Ground-state bootstrap of an anharmonic well in a magnetic field

A spinless particle of unit mass and charge moves in ℝ², with ħ = 1, in a uniform field B = 2 across the plane. H = ½(p − A)² + V, with A = ½B(−y, x) and
  V = 0.5x² + 0.5x⁴ − y² + 0.25y⁴ + 0.25x²y² + 0.5y.
Bound the ground energy E₀ on both sides.

Bounds, including those on V and trial energies, are rounded outwards (lower ones down, upper ones up). Widths, growth factors and percentages come from the printed numbers, and keep two significant digits.

Expanded,
  H = 0.5p_x² + 0.5p_y² − xp_y + yp_x + 0.5x⁴ + 0.25x²y² + 0.25y⁴ + x² − 0.5y² + 0.5y.
Means are averaged over the symmetry x → −x with complex conjugation. The equations of motion are
  i[H, x] = p_x + y
  i[H, y] = p_y − x
  i[H, p_x] = p_y − 2x³ − 0.5xy² − 2x
  i[H, p_y] = −p_x − 0.5x²y − y³ + y − 0.5
and stationarity gives
  O = x: ⟨p_x⟩ + ⟨y⟩ = 0
  O = p_y: −⟨p_x⟩ − 0.5⟨x²y⟩ − ⟨y³⟩ + ⟨y⟩ − 0.5 = 0
  O = xy: ⟨xp_y⟩ + ⟨yp_x⟩ − ⟨x²⟩ + ⟨y²⟩ = 0
  O = xp_x: ⟨p_x²⟩ + ⟨xp_y⟩ + ⟨yp_x⟩ − 2⟨x⁴⟩ − 0.5⟨x²y²⟩ − 2⟨x²⟩ = 0
  O = yp_y: ⟨p_y²⟩ − ⟨xp_y⟩ − ⟨yp_x⟩ − 0.5⟨x²y²⟩ − ⟨y⁴⟩ + ⟨y²⟩ − 0.5⟨y⟩ = 0
No operator lowers the ground energy, so ⟨O†[H, O]⟩ ≥ 0:
  O = x − iy: −⟨xp_y⟩ + ⟨yp_x⟩ + ⟨x²⟩ + ⟨y²⟩ + 1 ≥ 0
  O = p_x + ip_y: −⟨p_x²⟩ − ⟨p_y²⟩ + 2⟨x³p_y⟩ − 0.5⟨x²yp_x⟩ + 0.5⟨xy²p_y⟩ − ⟨y³p_x⟩ + 2⟨xp_y⟩ + ⟨yp_x⟩ − 0.5⟨p_x⟩ + 3.25⟨x²⟩ + 1.75⟨y²⟩ + 0.5 ≥ 0
  O = p_x − ip_y: ⟨p_x²⟩ + ⟨p_y²⟩ − 2⟨x³p_y⟩ + 0.5⟨x²yp_x⟩ − 0.5⟨xy²p_y⟩ + ⟨y³p_x⟩ − 2⟨xp_y⟩ − ⟨yp_x⟩ + 0.5⟨p_x⟩ + 3.25⟨x²⟩ + 1.75⟨y²⟩ + 0.5 ≥ 0
  O = p_x − ix: −⟨p_x²⟩ + ⟨xp_y⟩ − ⟨yp_x⟩ − 2⟨x⁴⟩ − 0.5⟨x²y²⟩ + ⟨x²⟩ + 0.25⟨y²⟩ + 1.5 ≥ 0
  O = p_y − iy: −⟨p_y²⟩ + ⟨xp_y⟩ − ⟨yp_x⟩ − 0.5⟨x²y²⟩ − ⟨y⁴⟩ + 0.25⟨x²⟩ + 2.5⟨y²⟩ − 0.5⟨y⟩ ≥ 0
Products of x and p are Weyl-ordered.

The lowest Landau level and V ≥ −1.736, which a sum of squares proves, give E₀ ≥ −0.736. With mixed moments, H equals 0.22 + v†Gv, where the positive pivots of G's Gaussian elimination show that it is a sum of squares:
  v = (ip_y, p_x, y², x², y, ix, 1), G = [0.5, 0.35, −0.249, −0.125, 0.352, −0.5, 0.5; 0.35, 0.5, 0, 0, 0.5, −0.902, 0; −0.249, 0, 0.25, 0.125, 0, −0.129, −0.501; −0.125, 0, 0.125, 0.5, 0, −0.065, −0.351; 0.352, 0.5, 0, 0, 0.502, −0.901, 0.001; −0.5, −0.902, −0.129, −0.065, −0.901, 1.702, 0.259; 0.5, 0, −0.501, −0.351, 0.001, 0.259, 1.034], pivots ≈ 0.50, 0.26, 0.0069, 0.44, 0.0014, 0.0070, 0.0064
So E₀ ≥ 0.22.

By themselves, squares O†O with O above weight 2 add nothing, since their leading terms can't cancel. They count in the rows that impose both ⟨O†O⟩ ≥ 0 and ⟨O†[H, O]⟩ ≥ 0. The weights are 1 for x and y and 2 for each momentum. The table has the least and greatest ⟨H⟩ that the constraints allow, for all O up to a weight, from exactly checked semidefinite duals. The width between them is relative to E₀ − min V ≈ 2.09.

constraints | free moments | lower | upper | width | seconds
squares only | 16 | 0.23 | none | — | 0.02
both, weight 2 | 13 | 0.23 | 1.31 | 0.52 | 0.04
both, weight 3 | 27 | 0.3576 | 0.72 | 0.17 | 0.09
both, weight 4 | 43 | 0.358742 | 0.3599 | 5.5×10⁻⁴ | 0.4
both, weight 5 | 70 | 0.35876243 | 0.3587636 | 5.6×10⁻⁷ | 2

A trial state with 46 oscillator states a mode gives E₀ ≤ 0.35876250. With constraints left out at weight 4, each bound's distance from the opposite end of the best interval, [0.35876243, 0.35876250], grows by the factor in brackets:

restriction | lower | upper
momenta appear in no product | 0.345 (×670) | 1.29 (×820)
no product of two momenta | 0.35864 (×6.0) | 0.439 (×71)
no O above weight 2 mixes variables | 0.35826 (×25) | 0.423 (×56)
⟨O†[H, O]⟩ ≥ 0 only to weight 3, stationarity kept | 0.35785 (×45) | 0.72 (×320)
⟨O†O⟩ only to weight 3 | 0.35841 (×17) | 0.56 (×180)

With ⟨H⟩ at most the trial state's energy, the constraints bound other means, beside uncertified values.

mean of | certified at weight 4 | an optimum with squares only
L = xp_y − yp_x | [1.5343, 1.5357] | 1.41
x² + y² | [2.03514, 2.03596] | 2.11
y | [−1.23646, −1.23576] | −0.32
x² − y² | [−1.55595, −1.55528] | −1.66
(x² + y²)² | [5.7710, 5.7742] | 4.79

The trial states (x + iy)ᵐ exp(−(x² + y²)/4v) have energies
  m = 0: 0.25/v + 0.5v + 2.5v² ≤ 1.195 at v = 0.34
  m = 1: 0.5/v − 1 + v + 7.5v² ≤ 1.642 at v = 0.3
At B = 0, weight 4 and a trial state put the ground energy in [0.08344, 0.08387], so the diamagnetic shift is in [0.274892, 0.275323]. Keeping the zero-field state adds B²⟨x² + y²⟩/8 ≈ 0.983, which is 260% above the shift's upper bound. In other fields, at weight 4:

B | E₀ | ⟨xp_y − yp_x⟩
1 | [0.1579, 0.1649] | [0.7003, 0.7103]
3 | [0.64701, 0.64721] | [2.4838, 2.4845]
4 | [0.99426, 0.99445] | [3.5096, 3.5101]